Two electrons in CH⁵⁺, with neighbouring nuclei 1.1 bohr apart

Nuclei of charges 6 and 1 are fixed 1.1 bohr apart. In atomic units and in the continuum, an electron has h = −∇²/2 − Σ Zₖ/rₖ. Bound the lowest level E of H = h₁ + h₂ + 1/r₁₂.

Final and intermediate bounds are rounded outwards (lower ones down, upper ones up). Gaps come from the printed bounds.

1. The united atom. Sharing the kinetic energy and the repulsion as 6/7, 1/7 makes H an average of ions of charge 7. Their bare ground state has ⟨r₁₂⟩ = 5/16, so Bazley's projection gives E ≥ −49 + min(16/5, 147/8) = −45.8.

2. The two lowest levels e₁ and e₂ of h. With K = (κ² − ∇²)/2, each 1/rₖ is K/κ on e^(−κrₖ) and at most K/(2κ) on its K-orthogonal complement (Coulomb Sturmians). In K's inner product their normalized overlap is S = (1 + κd)e^(−κd) at distance d. So h's nth level is at least −κ²/2 if Σ Zₖ + λₙ ≤ 2κ, where λₙ is the nth largest eigenvalue of SₖₗZₗ.
At κ = 6.51, S is at most 0.0064 (d = 1.1), and λ₁ is at most the largest row sum with the weights 1, 0.01:
nucleus 1: 6 + 0.01·0.0064 ≤ 6.001
nucleus 2: 1 + (6·0.0064)/0.01 = 4.84
As 7 + 6.001 ≤ 2·6.51, e₁ ≥ −6.51²/2 ≥ −21.20.
At κ = 4.00, S, rounded up by less than 0.001, is 0.067, and by interlacing λ₂ is at most the largest absolute row sum after removing nucleus 1:
nucleus 2: 1
As 7 + 1 ≤ 2·4.00, e₂ ≥ −8. Without repulsion, E ≥ −2·21.20 = −42.4.

3. Projecting on the unknown orbital. With Δ = e₂ − e₁, the dipole sum rule limits each coordinate's variance in h's ground state to 1/(2Δ), so ⟨r₁₂⟩ ≤ √(3/Δ) for two electrons in it. Bazley's bound 2e₁ + min(√(Δ/3), Δ) rises with both levels, so their lower bounds may stand in.
E ≥ −2·21.20 + min(√(13.2/3), 13.2) ≥ −40.31.

4. A trial state. Put both electrons in e^(−s) at nucleus 1, with s = 5.7r. Its kinetic energy is (1/2)·5.7², its self-repulsion is (5/8)·5.7, and its potential is 5.7·v(s), with v = 1/s − (1/s + 1)e^(−2s).
Charge 6 at the centre: v = 1.
Charge 1 at distance 1.1: s = 6.27 and v ≥ 0.15948.
So E ≤ 5.7² − 11.4·(6 + 0.15948) + (5/8)·5.7 ≤ −34.16.

Result: −40.31 ≤ E ≤ −34.16. Relative to the trial state's total binding, 34.16, the gaps are 34.1% (united atom), 24.1% (no repulsion) and 18.0% (sum rule). A Gaussian basis gives e₁ ≈ −18.91 and e₂ ≈ −5.91 (uncertified), with which step 3 would give −35.74. Every triplet lies above −21.20 − 8 = −29.2, so at least 4.96 above E.

Second case. Nuclei of charges 6 and 1 are fixed 1.4 bohr apart.

1. The united atom. As in the last case.

2. The two lowest levels e₁ and e₂ of h.
At κ = 6.51, S is at most 0.0012 (d = 1.4), and λ₁ is at most the largest row sum with the weights 1, 0.01:
nucleus 1: 6 + 0.01·0.0012 ≤ 6.001
nucleus 2: 1 + (6·0.0012)/0.01 = 1.72
As 7 + 6.001 ≤ 2·6.51, e₁ ≥ −6.51²/2 ≥ −21.20.
At κ = 4.00, S, rounded up by less than 0.001, is 0.025, and by interlacing λ₂ is at most the largest absolute row sum after removing nucleus 1:
nucleus 2: 1
As 7 + 1 ≤ 2·4.00, e₂ ≥ −8. Without repulsion, E ≥ −2·21.20 = −42.4.

3. Projecting on the unknown orbital. As in the last case.

4. A trial state. Put both electrons in e^(−s) at nucleus 1, with s = 5.7r. Its kinetic energy is (1/2)·5.7², its self-repulsion is (5/8)·5.7, and its potential is 5.7·v(s), with v = 1/s − (1/s + 1)e^(−2s).
Charge 6 at the centre: v = 1.
Charge 1 at distance 1.4: s = 7.98 and v ≥ 0.12531.
So E ≤ 5.7² − 11.4·(6 + 0.12531) + (5/8)·5.7 ≤ −33.77.

Result: −40.31 ≤ E ≤ −33.77. Relative to the trial state's total binding, 33.77, the gaps are 35.6% (united atom), 25.6% (no repulsion) and 19.4% (sum rule). A Gaussian basis gives e₁ ≈ −18.71 and e₂ ≈ −5.57 (uncertified), with which step 3 would give −35.33. Every triplet lies above −21.20 − 8 = −29.2, so at least 4.57 above E.

Third case. Nuclei of charges 6 and 1 are fixed 2 bohr apart.

1. The united atom. As in the last case.

2. The two lowest levels e₁ and e₂ of h.
At κ = 6.51, S is at most 0.0001 (d = 2), and λ₁ is at most the largest row sum with the weights 1, 0.01:
nucleus 1: 6 + 0.01·0.0001 ≤ 6.001
nucleus 2: 1 + (6·0.0001)/0.01 = 1.06
As 7 + 6.001 ≤ 2·6.51, e₁ ≥ −6.51²/2 ≥ −21.20.
At κ = 4.00, S, rounded up by less than 0.001, is 0.004, and by interlacing λ₂ is at most the largest absolute row sum after removing nucleus 1:
nucleus 2: 1
As 7 + 1 ≤ 2·4.00, e₂ ≥ −8. Without repulsion, E ≥ −2·21.20 = −42.4.

3. Projecting on the unknown orbital. As in the last case.

4. A trial state. Put both electrons in e^(−s) at nucleus 1, with s = 5.7r. Its kinetic energy is (1/2)·5.7², its self-repulsion is (5/8)·5.7, and its potential is 5.7·v(s), with v = 1/s − (1/s + 1)e^(−2s).
Charge 6 at the centre: v = 1.
Charge 1 at distance 2: s = 11.4 and v ≥ 0.087719.
So E ≤ 5.7² − 11.4·(6 + 0.087719) + (5/8)·5.7 ≤ −33.34.

Result: −40.31 ≤ E ≤ −33.34. Relative to the trial state's total binding, 33.34, the gaps are 37.4% (united atom), 27.2% (no repulsion) and 20.9% (sum rule). A Gaussian basis gives e₁ ≈ −18.50 and e₂ ≈ −5.16 (uncertified), with which step 3 would give −34.89. Every triplet lies above −21.20 − 8 = −29.2, so at least 4.14 above E.